Sums of squares for the gap of a 6-state chain with a matrix-product ground state

On an infinite chain with the states |0⟩, |1⟩, |2⟩, |3⟩, |4⟩, |5⟩, Ω has amplitudes ⋯A(s₁)A(s₂)⋯, where
A(0) = [[0,2,0], [0,0,1], [0,0,0]]
A(1) = [[1,0,0], [0,0,0], [0,0,−1]]
A(2) = [[1,0,0], [0,−1,0], [0,0,1]]
A(3) = [[0,1,0], [0,0,2], [0,0,0]]
A(4) = [[0,0,0], [2,0,0], [0,−1,0]]
A(5) = [[0,0,0], [0,0,0], [1,0,0]]
In H = Σhᵢ, each h = 3P₁ + 3P₂ + 3P₃ + P₄ + 2P₅ + P₆ + P₇ + 2P₈ acts on 2 adjacent sites. The P's project on the spans of these vectors:
P₁: |45⟩
P₂: |54⟩
P₃: |55⟩
P₄: |00⟩ − |33⟩; |00⟩ − |03⟩ + |33⟩; |00⟩ − 2|30⟩
P₅: |02⟩ + |20⟩; |23⟩ + |32⟩; |01⟩ + |02⟩ + |10⟩; |13⟩ − |23⟩ + |31⟩; |01⟩ − |02⟩ − |13⟩ − |23⟩; |10⟩ − |13⟩ − |23⟩ + |31⟩
P₆: |12⟩ − |21⟩; |04⟩ − |12⟩ − |22⟩ − |34⟩; |12⟩ + |21⟩ − |34⟩ − |43⟩; |04⟩ − 3|11⟩ − |12⟩ − |21⟩ + |22⟩; 2|22⟩ − |34⟩ − 2|40⟩ + 2|43⟩
P₇: |14⟩ − |53⟩; |24⟩ + |42⟩; |35⟩ − |41⟩; |14⟩ + |24⟩ + |35⟩; |24⟩ + |35⟩ + |50⟩ − |53⟩; 2|05⟩ − |35⟩
P₈: |15⟩ + |25⟩; |15⟩ + |51⟩; |15⟩ + |52⟩; |25⟩ + |44⟩ + |51⟩
Bound the bulk gap Δ.

All bounds are rounded outwards (lower ones down, upper ones up). The percentage width comes from the printed bounds.

The entries of A(s₁)A(s₂) give the 2-site states that occur in Ω:
(1,1): 4|04⟩ + |11⟩ + |12⟩ + |21⟩ + |22⟩ + 2|34⟩
(1,2): −2|02⟩ + 2|10⟩ + |13⟩ + 2|20⟩ + |23⟩ − |32⟩
(1,3): 2|00⟩ + 4|03⟩ + |30⟩ + 2|33⟩
(2,1): |05⟩ − 2|24⟩ + 2|35⟩ + 2|41⟩ + 2|42⟩
(2,2): −|04⟩ + |22⟩ − 2|34⟩ + 4|40⟩ + 2|43⟩
(2,3): −|01⟩ + |02⟩ − |20⟩ − 2|23⟩ − 2|31⟩ + 2|32⟩
(3,1): −|15⟩ + |25⟩ − 2|44⟩ + |51⟩ + |52⟩
(3,2): |14⟩ − |24⟩ + |42⟩ + 2|50⟩ + |53⟩
(3,3): |11⟩ − |12⟩ − |21⟩ + |22⟩ − |40⟩ − 2|43⟩
They span 9 of 36 dimensions. Products of length 2 span all 3×3 matrices and 3 sites have exactly 9 zero-energy states. So on any longer stretch those differ only by their end indices, and Ω is the infinite chain's only one.

The transfer map E(X) = ΣA(s)XA(s)ᵀ is [[2,5,0], [4,1,5], [1,1,2]] on X₁₁,X₂₂,X₃₃, [[−1,4], [−2,−1]] on X₁₂,X₂₃ (likewise transposed) and 0 on X₁₃ (likewise transposed). From (x + 3)x²(x − 1)(x − 7)(x² + 2x + 9)² = 0 its top eigenvalue is λ = 7, with left eigenvector L = diag(1, 1, 1) and right R = diag(5, 5, 2). The next in modulus is 3.00e^(±0.61πi), so the correlation length is 1.18.

One site has density matrix [[22,0,0,14,0,0], [0,7,3,0,0,0], [0,3,12,0,0,0], [14,0,0,13,0,0], [0,0,0,0,25,0], [0,0,0,0,0,5]]/84. A single mode Σₓe^(ikx)(Oₓ − ⟨O⟩)Ω is orthogonal to Ω, so Δ is at most its energy f/S, where f and S are the Fourier sums over all x of ⟨O₀†HOₓ⟩ and of the connected Cₓ = ⟨O₀†Oₓ⟩. Cₓ and S come from unrounded values. The 9 best distinct bounds from the |s⟩⟨t|, with k the best multiple of π/2 or π/3 for each O:
O | ⟨O⟩ | C₀, C₁, C₂ | f | k | S | Δ ≤
|0⟩⟨0| | 11/42 | 341/1764, −97/1764, 29/1764 | 0.265 − 0.0751 cos k | π | 107/294 | 0.935
|0⟩⟨1| | 0 | 1/12, 0, −4/1029 | 0.127 + 0.0220 cos k | 2π/3 | 713/7980 | 1.30
|0⟩⟨2| | 0 | 1/7, −11/294, 3/686 | 0.2033 − 0.0008953 cos k | π | 7/33 | 0.963
|3⟩⟨2| | 0 | 1/7, −13/588, 3/1372 | 0.237 + 0.0130 cos k | π | 169/924 | 1.23
|3⟩⟨4| | 0 | 25/84, −5/147, 0 | 0.480 − 0.0306 cos k | π | 215/588 | 1.40
|4⟩⟨2| | 0 | 1/7, −25/588, 5/4116 | 0.207 − 0.0818 cos k | 2π/3 | 325/1596 | 1.22
|4⟩⟨4| | 25/84 | 0.209, −55/1008, 0.0195 | 0.2167 − 0.003988 cos k | π | 0.3882 | 0.569
|4⟩⟨5| | 0 | 5/84, 0, −10/1029 | 0.0434 + (29/3528) cos k | 2π/3 | 17/228 | 0.527
|5⟩⟨5| | 5/84 | 395/7056, −25/7056, −25/7056 | 185/2016 − (5/294) cos k | π/2 | 0.0623 | 1.48
Optimizing a plane wave of one tensor B that replaces the A's on 1, 2 sites (45, 270 parameters, 0.2 s) gives Δ ≤ 0.223, 0.192 at k = 5π/8.

Lower bounds. Let εₘ be the least nonzero level of m consecutive terms with open ends. Terms more than 1 apart commute, so their products are ≥ 0, and ‖h‖ ≤ 3. Squaring the block and adding its translates, as Knabe did, then gives Δ ≥ (mεₘ − 3)/(m − 1), which no length below makes positive. More flexibly, a semidefinite program makes Σᵢⱼhᵢhⱼ/(m − |i − j|) − γΣhᵢ/m + Y⊗1 − 1⊗Y ≥ 0 on the block, where Y acts on the excited states of m − 1 terms, within each class of strings that they connect. Over all translates Y cancels and only distant products are missing, so H² ≥ γH and Δ ≥ γ.
m | largest matrix | εₘ ≥ | unknowns in Y | γ | seconds
2 | 44 | 0.1247 | 76 | fails (≈ −0.44) | 0.08
3 | 232 | 0.1592 | 3254 | 0.103 | 14

What mattered at m = 3. Each version of that inequality is limited by a worst block state (uncertified), whose products at distance 0, 1, … add up to about the best γ, in units of its energy. With Y = 0 it has 14, 53, 33% of its energy on successive terms, whereas Y forces equal shares.
version | % of its energy in the leading parts of h | products by distance | γ
Y = 0 | P₅: 42, P₆: 39, P₄: 19 | 1.424, −1.866, 0.063 | none
no products beyond distance 1 | P₅: 28, P₆: 26, P₇: 22, P₄: 16, the rest: 8 | 1.370, −1.466 | none
full | P₆: 34, P₄: 32, P₅: 22, P₇: 10, the rest: 2 | 1.248, −1.221, 0.076 | 0.103
The best trial state puts ≈0, ≈0, ≈0, 32, 30, 27, 10, 1% of its energy in P₁, P₂, P₃, P₄, P₅, P₆, P₇, P₈.

So 0.103 ≤ Δ ≤ 0.192, a width of 46% of the upper bound. A ring of 5 sites has gap 0.229 (uncertified), but these bounds are for the infinite chain.